Exactly solvable pieces for the mixed-spin (3/2, 1) Heisenberg model on the two-sublattice square-octagon lattice, J = (1, 1)

Spins 3/2 (A sites) and 1 (B sites) sit on the infinite square-octagon lattice (4.8²). Its 2D cell has eight sites (A1 to A4, B1 to B4), and B3(0,−1) is B3 shifted by (0,−1) cells. Each cell's twelve bonds form two symmetry classes:
class 1, J₁ = 1: A1–B3, A1–B4, A2–B1, A2–B2, A3–B1, A3–B2, A4–B3, A4–B4 (making squares)
class 2, J₂ = 1: A1–B1, A2–B3(0,−1), A3–B4(−1,0), A4–B2(1,1) (making dimers)
H = Σ J Sᵢ·Sⱼ counts each bond once, with ħ = 1. Bound the ground-state energy per site, e.

Decimal bounds are rounded outwards (lower ones down, upper ones up). Gaps and percentages come from the printed numbers.

Let cₖ be the mean of ⟨S·S⟩ over class k. The classes have 1 and 1/2 bonds per site, so e = c₁ + (1/2)c₂. An operator inequality on a small piece, averaged over its symmetry copies, constrains c₁ and c₂ in any state. Minimizing e under such constraints gives a lower bound. A piece's sites are numbered as listed, and a sum of spins shares its letter with its quantum number.

Single bonds allow −5/2 ≤ c₁, c₂ ≤ 3/2 for spins 1 and 3/2, so e ≥ −15/4, with the optimum c = (−5/2, −5/2).

Stars.
(a) On the three-arm star {B1, A1, A2, A3}, K = S₂+S₃+S₄ and T = S₁+K give S₁·K = (1/2)T(T+1) − (1/2)K(K+1) − 1, with minimum −11/2 at (K, T) = (9/2, 7/2) (next −9/2 at (7/2, 5/2), then −7/2 at (5/2, 3/2)). Its bonds 1–3, 1–4 (class 1) and 1–2 (class 2) give 2c₁ + c₂ ≥ −11/2, which the last optimum's −15/2 violates.
By (a), e = (1/2)(2c₁ + c₂) ≥ −11/4, now at c = (−3/2, −5/2).

Complete multipartite pieces.
(b) On the square {B3, B4, A1, A4} (opposite corners first), K = S₁+S₂, L = S₃+S₄ and T = K+L give K·L = (1/2)T(T+1) − (1/2)L(L+1) − (1/2)K(K+1), with minimum −8 at (K, L, T) = (2, 3, 1) (next −6 at (2, 2, 0) and (2, 3, 2)). Its four bonds of class 1 give 4c₁ ≥ −8, which the last optimum's −6 satisfies.
They gain nothing, as c = (−3/2, −5/2) still satisfies the one inequality kept for these pieces.

Trial states give upper bounds.
Put B1, B2, B3 and B4 down and A1, A2, A3 and A4 up in every cell. Then 8 of 8 and 4 of 4 bonds are antiparallel, so c = (−3/2, −3/2) and e ≤ −9/4 = −2.25.
On each antiparallel bond, with i up and j down, now apply exp(−2iθ SˣᵢSʸⱼ), and write s = sin θ, u = cos θ. These gates commute, and a partner of spin S shortens a site's mean spin by u^(2S). Summing 2S over a site's partners gives m = 6 (A1, A2, A3, A4) and 9 (B1, B2, B3, B4). With g = uᵐ⁻¹, a gated bond's ⟨S·S⟩ is multiplied by gᵢgⱼ + s(gᵢ + gⱼ):
  c₁ = −(3/2)u¹³ − (3/2)su⁵ − (3/2)su⁸
  c₂ = −(3/2)u¹³ − (3/2)su⁵ − (3/2)su⁸
At s = 0.14, c ≈ (−1.71278, −1.71278) and e ≤ −2.5691.
Or isolate the squares {B3, B4, A1, A4} and {B1, B2, A2, A3}, repeated in every cell. Rotation-averaged ground states make all other bonds vanish. On {B3, B4, A1, A4}, the levels are those of (b). So e ≤ (−2 × 8)/8 = −2.

Each row keeps the pieces above it, except in the last column. Gaps run from the exact fractions above to the −2.5691 of the gated state, relative to its magnitude.
pieces added | inequalities kept for these pieces (the strongest for each left side) | e ≥ | gap | e ≥ from these and single bonds
single bonds | 4 | −3.7500 | 46% | −3.7500
stars | 3 | −2.7500 | 7.0% | −2.7500
complete multipartite pieces | 1 | −2.7500 | 7.0% | −3.2500
The last column also rests on:
  for complete multipartite pieces, e = (1/2)c₂ + (1/4)(4c₁) ≥ −5/4 − 2 = −13/4
Of the inequalities kept in all rows together, two aren't printed above, as no bound in the table needs them.

So −2.7500 ≤ e ≤ −2.5691. With e ≤ −2.5691, the inequalities above force −2.000 ≤ c₁ ≤ −1.319; c₂ ≤ −1.138.

Varying J₂ alone needs no new inequality. The bound is then a broken line:
J₂ | optimal c | e ≥
0 to 1 | (−2, −3/2) | −2 − (3/4)J₂
1 to 2 | (−3/2, −5/2) | −3/2 − (5/4)J₂